Contact forces on a line: energy bounds for AABBC with masses 1 : 4 : 2

Particles on a continuous line, at zero total momentum, have H = Σpᵢ²/2mᵢ − Σgᵢⱼ δ(xᵢ − xⱼ), with ħ = 1, masses m_A = 1, m_B = 4 and m_C = 2, and couplings g_AA = 0, g_AB = 4, g_AC = 2, g_BB = 0 and g_BC = 1. Like particles are bosons. Bound the bottom E of the spectrum of AABBC, and test its stability.

Bounds given as decimals are rounded outwards (lower ones down, upper ones up), and decimal values of ε down. Percentages come from the printed numbers.

Pairs. If the kinetic energy is shared out as Σaᵢⱼpᵢⱼ², with pᵢⱼ conjugate to xᵢ − xⱼ, each attractive pair contributes at least −g²/4a. With μ the reduced mass, the naive a = 1/(8μ) drops the pairs' overall motion, and Hall and Post's a = (mᵢ + mⱼ)/(2μΣm) does not. Their optimized version also mixes spectators' momenta into each pᵢⱼ (particles are numbered alphabetically). Percentages are gaps to the best upper bound, relative to its size.
The attractive pairs AB, AC and BC get a = (5/32, 3/16, 3/32) and E ≥ 4 × (−128/5) + 2 × (−16/3) + 2 × (−8/3) = −592/5 (158%), or a = (25/96, 3/16, 3/16) and E ≥ 4 × (−384/25) + 2 × (−16/3) + 2 × (−4/3) = −5608/75 (63%). With p₁₃ = (p₁ − p₃)/2 − (1/4)p₂ − (7/60)p₄ − (1/6)p₅, p₁₅ = (p₁ − p₅)/2 − (1/88)p₂ + (1/22)(p₃ + p₄) and p₃₅ = (p₃ − p₅)/2 + (7/34)(p₁ + p₂) + (11/68)p₄, the shares can be a = (0.38627, 0.24374, 0.098825), rounded down, and E ≥ −54.69 (19%).

Orderings. Cut space into the orderings of the particles, and split each contact's g into shares y and y′ for the two orderings that meet there. In one ordering, give the particles numbers u that step up by y from left to right. Completing the squares |∂ᵢΨ + 2mᵢuᵢΨ|², with Σmu shifted to 0, absorbs those shares and leaves the energy ε = −2[Σmu² − (Σmu)²/Σm], so E ≥ min ε. One choice is y = g/2. Another is Barta's, 2mᵢuᵢ = −∂ᵢ ln ψ for ψ = exp(−Σκᵢⱼ|xᵢ − xⱼ|) with κ = μg, and then ε is ψ's local energy. Mirror images are counted together.
Here κ = 0 (AA), 16/5 (AB), 4/3 (AC), 0 (BB) and 4/3 (BC).
ordering | ε for y = g/2 | 2mu from ψ | its ε
AABBC | −31/2 | −116/15, −116/15, 76/15, 76/15, 16/3 | −220/3
AABCB | −149/6 | −116/15, −116/15, 76/15, 8/3, 116/15 | −1084/15
AACBB | −22/3 | −116/15, −116/15, 0, 116/15, 116/15 | −3364/45
ABABC | −725/6 | −116/15, −4/3, −4/3, 76/15, 16/3 | −124/3
ABACB | −250/3 | −116/15, −4/3, −4/3, 8/3, 116/15 | −604/15
ABBAC | −46 | −116/15, −4/3, −4/3, 76/15, 16/3 | −3772/75
ABBCA | −323/24 | −116/15, −4/3, −4/3, 8/3, 116/15 | −4652/75
ABCAB | −1835/24 | −116/15, −4/3, 0, 4/3, 116/15 | −1732/45
ABCBA | −29 | −116/15, −4/3, 0, 4/3, 116/15 | −60.25
ACABB | −52 | −116/15, −8/3, −76/15, 116/15, 116/15 | −892/15
ACBAB | −2435/24 | −116/15, −8/3, 4/3, 4/3, 116/15 | −604/15
BAABC | −509/6 | −116/15, −4/3, −4/3, 76/15, 16/3 | −1468/75
BAACB | −54 | −116/15, −4/3, −4/3, 8/3, 116/15 | −1388/75
BABAC | −490/3 | −116/15, −4/3, −4/3, 76/15, 16/3 | −428/15
BACAB | −148 | −116/15, −4/3, 0, 4/3, 116/15 | −16.73
BBAAC | −106/3 | −116/15, −116/15, 76/15, 76/15, 16/3 | −716/15
Halving is limited by BABAC, where u = (0, 2, 4, 6, 7) and E ≥ −2[202 − 38²/12] = −490/3 (256%). Barta's choice is limited by AACBB, and gives E ≥ −3364/45 (63%).

Best shares. Maximizing min ε, with y + y′ ≥ g at each contact, is a convex problem, whose solution is rounded here. The last column compares its multipliers with the orderings' probabilities in the best one-term trial state, each rounded so that they add up to 1.
ordering | y | ε | probability
AABBC | 0, 3.57, 0, 0.66 | −47.08 | 0.097 / 0.076
AABCB | 0, 3.39, 0.29, 0.34 | −47.23 | 0.060 / 0.047
AACBB | 0, 3.12, 0.71, 0 | −46.96 | 0.048 / 0.037
ABABC | 2.81, 0.43, 1.28, 0.6 | −47.16 | 0.091 / 0.097
ABACB | 2.69, 0.61, 1.12, 0.4 | −47.15 | 0.054 / 0.059
ABBAC | 3.12, 0, 2.72, −0.79 | −47.17 | 0.110 / 0.106
ABBCA | 3.29, 0, 0.68, 2.79 | −47.19 | 0.108 / 0.093
ABCAB | 2.84, 0.34, 0.88, 0.95 | −47.26 | 0.057 / 0.065
ABCBA | 3.05, 0.32, 0.32, 3.05 | −47.07 | 0.052 / 0.046
ACABB | 2.36, −1.12, 2.98, 0 | −47.35 | 0.057 / 0.047
ACBAB | 2.6, 0.66, 1.02, 0.71 | −47.14 | 0.064 / 0.065
BAABC | 1.19, 0, 1.69, 0.54 | −47.12 | 0.047 / 0.068
BAACB | 1.31, 0, 1.47, 0.46 | −47.28 | 0.027 / 0.042
BABAC | 0.88, 0.86, 2.31, −0.6 | −47.35 | 0.060 / 0.074
BACAB | 1.16, 0.53, 0.53, 1.16 | −46.83 | 0.015 / 0.023
BBAAC | 0, 3.14, 0, −0.36 | −46.99 | 0.053 / 0.055
So E ≥ −47.35, and with six decimals in y, E ≥ −47.16 (2.7%, 0.1 s).

Upper bounds. The state exp(−Σ c × gap between neighbours) is continuous if each rate c depends only on the two groups that the gap separates, and an ordering then has weight Π1/c, as does its mirror image.
Barta's ψ has c = 116/15 (A|ABBC), 116/15 (B|AABC), 16/3 (C|AABB), 232/15 (AA|BBC), 136/15 (AB|ABC), 52/5 (AC|ABB), 232/15 (BB|AAC) and 52/5 (BC|AAB), and the weighted mean of its unrounded ε gives E ≤ −43.06. Rates (7, 10, 6.1, 14, 11, 11, 15, 12) give −45.36, and a sum of six such terms gives −45.92 (11 s).

Result. The same method bounds the fragments, whose energies are the break-up thresholds. For the whole cluster, −47.16 ≤ E ≤ −45.92. The thresholds obey E(AABB) ≥ −34.20, E(ABBC) ≥ −22.82, E(AABC) ≥ −21.03 and E(ABB) + E(AC) ≥ −17.34, and the rest are no lower than the last, so AABBC is stable by at least 11.